Lattice gas on the triangular bilayer, with V₁, V₁′, W₁ and W₂

The infinite triangular bilayer consists of the integer points (x, y, z) with z = 0 or 1, with metric R² = x² + xy + y² + z². Each site has an occupation n = 0 or 1, and H = Σ V nᵢnⱼ + Σ W nᵢnⱼnₖ, counting each pair once, with couplings labelled by symmetry class. W₁ acts on every image of the equilateral triangle (0,0,0), (1,0,0), (0,1,0) (2 per site). W₂ acts on every image of the right triangle (0,0,0), (1,0,0), (0,0,1) (6 per site).

class | R² | example | pairs per site
1 | 1 | (0,0,0) to (1,0,0), Δz = 0 | 3
1′ | 1 | (0,0,0) to (0,0,1), Δz = ±1 | 1/2

Bound the least energy per site E₀ at each density θ from 0 to 1, for (V₁, V₁′, W₁, W₂) = (20, −18, 3, −3), (8, 5, 1, −1), (4, 3, −1, 1), (3, 3, −2, 1) and (10, −7, 1, 3).

With spatial averages θ = ⟨n⟩, P = ⟨nᵢnⱼ⟩ and T = ⟨nᵢnⱼnₖ⟩, the energy per site is E = 3V₁P₁ + (1/2)V₁′P₁′ + 2W₁T₁ + 6W₂T₂. An inequality that holds in every state of a small cluster can be averaged over all the cluster's symmetry images. That makes it a linear constraint on these moments in any configuration, periodic or not. Below, a, b, c, … are the values on a cluster's sites, in order, and brackets give the classes of their pairs. Coexisting domains of two structures attain the chord between their points (θ, E). Kanamori's method proves a chord to be E₀ by writing E minus the chord as a sum of nonnegative terms.

For (20, −18, 3, −3), E = 60P₁ − 9P₁′ + 6T₁ − 18T₂. A search of periodic cells suggests these structures, with moments (θ, P₁, P₁′, T₁, T₂):
I: the empty lattice; (0, 0, 0, 0, 0); E = 0
II: particles only where x − y ≡ 0 mod 3 (6-site cell); (1/3, 0, 1/3, 0, 0); E = −3
III: vacancies only where x − y ≡ 0 mod 3 (6-site cell); (2/3, 1/3, 2/3, 0, 1/3); E = 8
IV: the full lattice; (1, 1, 1, 1, 1); E = 39

On the pair a (0,0,0), b (0,0,1) [in class 1′], L₁ = ⟨b(1−a)⟩ = θ − P₁′ ≥ 0.
On the right triangle a (0,0,0), b (1,0,0), c (0,0,1) [ab in class 1; abc in T₂], L₂ = ⟨ab(1−c)⟩ = P₁ − T₂ ≥ 0.
Chord I–II is exact, as E + 9θ = 9L₁ + 18L₂ + 42P₁ + 6T₁ ≥ 0.
On (0,0,0), (1,0,0), (0,1,0) [all pairs in class 1], the integer N = a+b+c has ⟨N⟩ = 3θ and ⟨N²⟩ = 3θ + 6P₁, so (N−1)(N−2) ≥ 0 gives L₃ = 1 − 3θ + 3P₁ ≥ 0.
Chord II–III is exact, as E − (33θ − 14) = 9L₁ + 18L₂ + 14L₃ + 6T₁ ≥ 0.
On (0,0,0), (1,0,0) [in class 1], L₄ = ⟨(1−a)(1−b)⟩ = 1 − 2θ + P₁ ≥ 0.
On (0,0,0), (1,0,0), (0,1,0) [all pairs in class 1; abc in T₁], ⟨a(1−b)(1−c) + b(1−a)(1−c) + c(1−a)(1−b)⟩ = 3θ − 6P₁ + 3T₁, so L₅ = θ − 2P₁ + T₁ ≥ 0.
Chord III–IV is exact, as E − (93θ − 54) = 9L₁ + 18L₂ + 54L₄ + 6L₅ ≥ 0.

So at chemical potential μ the ground state has θ = 1/3 for −9 < μ < 33 and θ = 2/3 for 33 < μ < 93. A linear program at fixed θ also bounds E₀, starting from the range that the one-site moment leaves each term alone (Fréchet's inequalities). The table gives its bound at the θ of II and III as larger clusters are admitted, and the worst gap there, relative to the 100/9 by which III beats a random arrangement with the same θ, which has E = 172/9.

θ | 1/3 | 2/3 | gap
each term alone (Fréchet) | −9 | 2 | 54%
plus L on ≤ 3 sites | −3 | 8 | 0

For (8, 5, 1, −1), E = 24P₁ + (5/2)P₁′ + 2T₁ − 6T₂. The candidates are:
I: θ = 0, E = 0
V: particles only where x − y + z ≡ 0 mod 3 (6-site cell); (1/3, 0, 0, 0, 0); E = 0
III: θ = 2/3, E = 23/3
IV: θ = 1, E = 45/2

Chord I–V is exact, as E = 6L₂ + 18P₁ + (5/2)P₁′ + 2T₁ ≥ 0.
On the sites of L₅, L₆ = ⟨(1−a)(1−b)(1−c)⟩ = 1 − 3θ + 3P₁ − T₁ ≥ 0.
On the tetrahedron a (0,0,0), b (1,0,0), c (0,1,0), d (0,0,1) [ad in class 1′; abc in T₁; abd, acd in T₂], L₇ = ⟨abc(1−d) + ad(1−b)(1−c)⟩ = P₁′ + T₁ − 2T₂ ≥ 0.
Chord V–III is exact, as E − (23θ − 23/3) = L₂ + (43/6)L₃ + (1/2)L₆ + (5/2)L₇ ≥ 0.
Chord III–IV is exact, as E − ((89/2)θ − 22) = (1/2)L₁ + 21L₄ + L₆ + 3L₇ ≥ 0.
So θ = 1/3 for 0 < μ < 23 and θ = 2/3 for 23 < μ < 89/2. At θ = 2/3 the linear program's bound, with Fréchet's inequalities always kept, drops from 23/3 to 15/2 without L₆ and 41/6 without L₇. No other single L matters there.

For (4, 3, −1, 1), E = 12P₁ + (3/2)P₁′ − 2T₁ + 6T₂. The candidates are:
I: θ = 0, E = 0
V: θ = 1/3, E = 0
VI: particles only where y + z ≡ 0 mod 2 (4-site cell); (1/2, 1/6, 0, 0, 0); E = 2
VII: vacancies only where x − y + z ≡ 0 mod 3 (6-site cell); (2/3, 1/3, 1/3, 0, 1/6); E = 11/2
VIII: vacancies only at (0,0,0), with periods (1,1,0), (−1,2,0) (6-site cell); (5/6, 2/3, 2/3, 1/2, 1/2); E = 11
IV: θ = 1, E = 35/2

On the sites of L₅, ⟨ab(1−c) + ac(1−b) + bc(1−a)⟩ = 3P₁ − 3T₁, so L₈ = P₁ − T₁ ≥ 0.
Chord I–V is exact, as E = 2L₈ + 10P₁ + (3/2)P₁′ + 6T₂ ≥ 0.
Chord V–VI is exact, as E − (12θ − 4) = 2L₃ + 2L₆ + (3/2)P₁′ + 6T₂ ≥ 0.
On the square a (0,0,0), b (1,0,0), c (0,0,1), d (1,0,1), add these lines, whose means follow the arrows:
  −(a + b + c + d) → −4θ
  abc + abd + acd + bcd → 4T₂
Over 2⁴ states the least sum is −2, so L₉ = 1 − 2θ + 2T₂ ≥ 0.
Chord VI–VII is exact, as E − (21θ − 17/2) = (1/2)L₃ + (7/2)L₆ + (3/2)L₇ + (9/2)L₉ ≥ 0.
On the sites of L₁, L₁₀ = ⟨(1−a)(1−b)⟩ = 1 − 2θ + P₁′ ≥ 0.
On a (0,0,0), b (1,0,0), c (0,1,0), d (0,0,1), e (1,0,1), f (0,1,1), add:
  −2(ab + ac + bc + de + df + ef) → −12P₁
  −2(ad + be + cf) → −6P₁′
  2(abc + def) → 4T₁
  abd + abe + acd + acf + ade + adf + bce + bcf + bde + bef + cdf + cef → 12T₂
Over 2⁶ states the least sum is −4, so L₁₁ = 2 − 6P₁ − 3P₁′ + 2T₁ + 6T₂ ≥ 0.
Chord VII–VIII is exact, as E − (33θ − 33/2) = 6L₄ + 4L₆ + (9/2)L₁₀ + L₁₁ ≥ 0.
On (0,0,0), (1,0,0), (0,0,1) [ab in class 1; ac in 1′; abc in T₂], L₁₂ = ⟨a(1−b)(1−c)⟩ = θ − P₁ − P₁′ + T₂ ≥ 0.
Chord VIII–IV is exact, as E − (39θ − 43/2) = 12L₄ + 2L₆ + (15/2)L₁₀ + 6L₁₂ ≥ 0.
So θ = 1/3 for 0 < μ < 12, θ = 1/2 for 12 < μ < 21, θ = 2/3 for 21 < μ < 33 and θ = 5/6 for 33 < μ < 39. At θ = 1/2 the linear program's bound drops from 2 to 5/3 without L₆. No other single L matters there.

For (3, 3, −2, 1), E = 9P₁ + (3/2)P₁′ − 4T₁ + 6T₂. The candidates are:
I: θ = 0, E = 0
V: θ = 1/3, E = 0
VI: θ = 1/2, E = 3/2
IX: vacancies only at (0,0,1), (0,1,1), with periods (1,1,0), (−1,2,0) (6-site cell); (2/3, 1/2, 1/3, 1/2, 1/6); E = 4
VIII: θ = 5/6, E = 8
IV: θ = 1, E = 25/2

Chord I–V is exact, as E = 4L₈ + 5P₁ + (3/2)P₁′ + 6T₂ ≥ 0.
On the sites of L₁₁, add:
  −2(a + b + c + d + e + f) → −12θ
  2(ab + ac + bc + de + df + ef) → 12P₁
  −4(abc + def) → −8T₁
  abd + abe + acd + acf + ade + adf + bce + bcf + bde + bef + cdf + cef → 12T₂
Over 2⁶ states the least sum is −4, so L₁₃ = 1 − 3θ + 3P₁ − 2T₁ + 3T₂ ≥ 0.
Chord V–VI is exact, as E − (9θ − 3) = L₃ + 2L₁₃ + (3/2)P₁′ ≥ 0.
Chord VI–IX is exact, as E − (15θ − 6) = 2L₆ + (3/2)L₉ + (3/2)L₁₀ + L₁₃ ≥ 0.
Chord IX–VIII is exact, as E − (24θ − 12) = 5L₆ + 6L₁₀ + (1/2)L₁₁ + 3L₁₂ ≥ 0.
Chord VIII–IV is exact, as E − (27θ − 29/2) = 3L₄ + 4L₆ + (15/2)L₁₀ + 6L₁₂ ≥ 0.
So θ = 1/3 for 0 < μ < 9, θ = 1/2 for 9 < μ < 15, θ = 2/3 for 15 < μ < 24 and θ = 5/6 for 24 < μ < 27. At θ = 1/2 the linear program's bound drops from 3/2 to 5/4 without L₁₃. No other single L matters there.

For (10, −7, 1, 3), E = 30P₁ − (7/2)P₁′ + 2T₁ + 18T₂. The candidates are:
I: θ = 0, E = 0
II: θ = 1/3, E = −7/6
VI: θ = 1/2, E = 5
VII: θ = 2/3, E = 71/6
VIII: θ = 5/6, E = 83/3
IV: θ = 1, E = 93/2

Chord I–II is exact, as E + (7/2)θ = (7/2)L₁ + 30P₁ + 2T₁ + 18T₂ ≥ 0.
On the sites of L₁₁, add:
  −(ab + ac + bc + de + df + ef) → −6P₁
  −(ad + be + cf) → −3P₁′
  2(abc + def) → 4T₁
  abd + abe + acd + acf + ade + adf + bce + bcf + bde + bef + cdf + cef → 12T₂
Over 2⁶ states the least sum is −1, so L₁₄ = 1 − 6P₁ − 3P₁′ + 4T₁ + 12T₂ ≥ 0.
Chord II–VI is exact, as E − (37θ − 27/2) = 11L₃ + (4/3)L₁₃ + (7/6)L₁₄ ≥ 0.
Chord VI–VII is exact, as E − (41θ − 31/2) = (29/3)L₃ + (8/3)L₆ + 2L₉ + (7/6)L₁₄ ≥ 0.
Chord VII–VIII is exact, as E − (95θ − 103/2) = 36L₄ + 4L₆ + (11/2)L₁₀ + 3L₁₁ ≥ 0.
Chord VIII–IV is exact, as E − (113θ − 133/2) = 52L₄ + 2L₅ + (29/2)L₁₀ + 18L₁₂ ≥ 0.
So θ = 1/3 for −7/2 < μ < 37, θ = 1/2 for 37 < μ < 41, θ = 2/3 for 41 < μ < 95 and θ = 5/6 for 95 < μ < 113. At θ = 2/3 the linear program's bound drops from 71/6 to 47/4 without L₆. No other single L matters there.

The searches whose results were kept took 0.8 s.